Rabi model with a Stark term and a Kerr term: which of two sectors lies lower

A doublet (σz = ±1, σ₊ = σ₋† = |↑⟩⟨↓|) couples to an untruncated oscillator a. In units of a's quantum,
H = a†a + 1.5σz + 0.1σz a†a + 0.02a†²a² + 0.8(a + a†)(σ₊ + σ₋).
E₁ is the lowest energy among the states that H connects to |0,↓⟩ (no quanta), and E₂ the same for |0,↑⟩. Enclose E₂ − E₁.

Bounds are rounded outwards (lower ones down, upper ones up), and pivots are rounded down. Gaps come from the printed numbers.

First sector. aσ₊ annihilates |0,↓⟩, and a†σ₊ and a†σ₋ alternately generate |0,↓⟩, |1,↑⟩, |2,↓⟩, |3,↑⟩, |4,↓⟩, …. In this chain d(n) = ⟨n|H|n⟩ and β(n) = ⟨n−1|H|n⟩², counting sites from 0.
|2j,↓⟩: d(2j) = 2j − 1.5 − 0.1(2j) + 0.02(2j)(2j−1) = 0.08j² + 1.76j − 1.5, β(2j) = 0.64(2j).
|2j+1,↑⟩: d(2j+1) = (2j+1) + 1.5 + 0.1(2j+1) + 0.02(2j+1)(2j) = 0.08j² + 2.24j + 2.6, β(2j+1) = 0.64(2j+1).
Thus d = −1.5, 2.6, 0.34, 4.92, 2.34, 7.4, 4.5, 10.04, … and β = 0, 0.64, 1.28, 1.92, 2.56, 3.2, 3.84, 4.48, ….

Second sector. aσ₋ annihilates |0,↑⟩, and a†σ₋ and a†σ₊ alternately generate |0,↑⟩, |1,↓⟩, |2,↑⟩, |3,↓⟩, |4,↑⟩, ….
|2j,↑⟩: d(2j) = 2j + 1.5 + 0.1(2j) + 0.02(2j)(2j−1) = 0.08j² + 2.16j + 1.5, β(2j) = 0.64(2j).
|2j+1,↓⟩: d(2j+1) = (2j+1) − 1.5 − 0.1(2j+1) + 0.02(2j+1)(2j) = 0.08j² + 1.84j − 0.6, β(2j+1) = 0.64(2j+1).
Thus d = 1.5, −0.6, 3.74, 1.32, 6.14, 3.4, 8.7, 5.64, … and β = 0, 0.64, 1.28, 1.92, 2.56, 3.2, 3.84, 4.48, ….

In the first sector, ψ = (50, −11, 7, −2) has Σψ² = 2674 and Σdψ² = −3750 + 314.6 + 16.66 + 19.68 = −3399.06, and the links subtract 2(550√0.64 + 77√1.28 + 14√1.92) ≥ 1093, so ⟨H⟩ ≤ (−3399.06 − 1093)/2674 ≤ −1.679. For any weight q > 0, a link can lower the energy by at most qψ(n)² + (β/q)ψ(n−1)², by a completed square. So H ≥ diag R, with R(n) = d(n) − q(n) − β(n+1)/q(n+1) and q(0) = 0. In the second sector, q(2j) = 1.25(2j) and q(2j+1) = 0.64(2j+1) give
R(2j) = 0.08j² + 2.16j + 1.5 − 1.25(2j) − 1 = 0.08j² − 0.34j + 0.5,
R(2j+1) = 0.08j² + 1.84j − 0.6 − 0.64(2j+1) − 0.512 = 0.08j² + 0.56j − 1.752.
Beyond site 4, R(n) ≥ R(5) = −0.312 ≥ x = −1.163, so there the pivots of H − x, eliminated inwards by p(n) = d(n) − x − β(n+1)/p(n+1), are at least q(n). From q(5) = 3.2, rounding down:
p(4): 7.303 − 3.2/3.2 → 6.303
p(3): 2.483 − 2.56/6.303 → 2.076
p(2): 4.903 − 1.92/2.076 → 3.978
p(1): 0.563 − 1.28/3.978 → 0.241
p(0): 2.663 − 0.64/0.241 → 0.007
All are positive, so E₂ ≥ −1.163 > −1.679 ≥ E₁.

Conversely, for E₂, ψ = (6, −20, 6, −4, 1) has Σψ² = 489 and Σdψ² = 54 − 240 + 134.64 + 21.12 + 6.14 = −24.1, and the links subtract 2(120√0.64 + 120√1.28 + 24√1.92 + 4√2.56) ≥ 542.83, so ⟨H⟩ ≤ (−24.1 − 542.83)/489 ≤ −1.159. For E₁, q(2j) = 0.8(2j) and q(2j+1) = 0.8(2j+1) give
R(2j) = 0.08j² + 1.76j − 1.5 − 0.8(2j) − 0.8 = 0.08j² + 0.16j − 2.3,
R(2j+1) = 0.08j² + 2.24j + 2.6 − 0.8(2j+1) − 0.8 = 0.08j² + 0.64j + 1.
Beyond site 3, R(n) ≥ R(4) = −1.66 ≥ x = −1.683, and from q(4) = 3.2:
p(3): 6.603 − 2.56/3.2 → 5.803
p(2): 2.023 − 1.92/5.803 → 1.692
p(1): 4.283 − 1.28/1.692 → 3.526
p(0): 0.183 − 0.64/3.526 → 0.001
Hence 0.516 ≤ E₂ − E₁ ≤ −1.159 + 1.683 = 0.524.

With more digits, and the two gaps' sum relative to the splitting of about 0.520:
last site kept | E₁ | E₂ | both gaps/splitting | decided | time
1 | [−2.06, −1.65] | [−1.34, −0.87] | 1.7 | yes | 6 ms
2 | [−1.697, −1.675] | [−1.168, −1.109] | 0.16 | yes | 7 ms
3 | [−1.68159, −1.68074] | [−1.166, −1.152] | 0.029 | yes | 6 ms
4 | [−1.68159, −1.68139] | [−1.1623, −1.1606] | 0.0037 | yes | 6 ms
6 | [−1.68147141, −1.68147046] | [−1.161808, −1.161792] | 3.3e-5 | yes | 8 ms
So 0.519662 ≤ E₂ − E₁ ≤ 0.519680 from the last row, against 0.9 without the coupling. The last row's upper states have ⟨a†a⟩ ≈ 0.0949 and ⟨σz⟩ ≈ −0.902, against ⟨a†a⟩ ≈ 1.06 and ⟨σz⟩ ≈ −0.714 (uncertified).

With the couplings scaled by λ:
λ | E₂ − E₁
0.25 | [0.872, 0.873]
0.5 | [0.793, 0.794]
0.75 | [0.672, 0.673]
1 | [0.519, 0.520]
1.25 | [0.352, 0.353]
1.5 | [0.195, 0.196]
2 | [0.0284, 0.0285]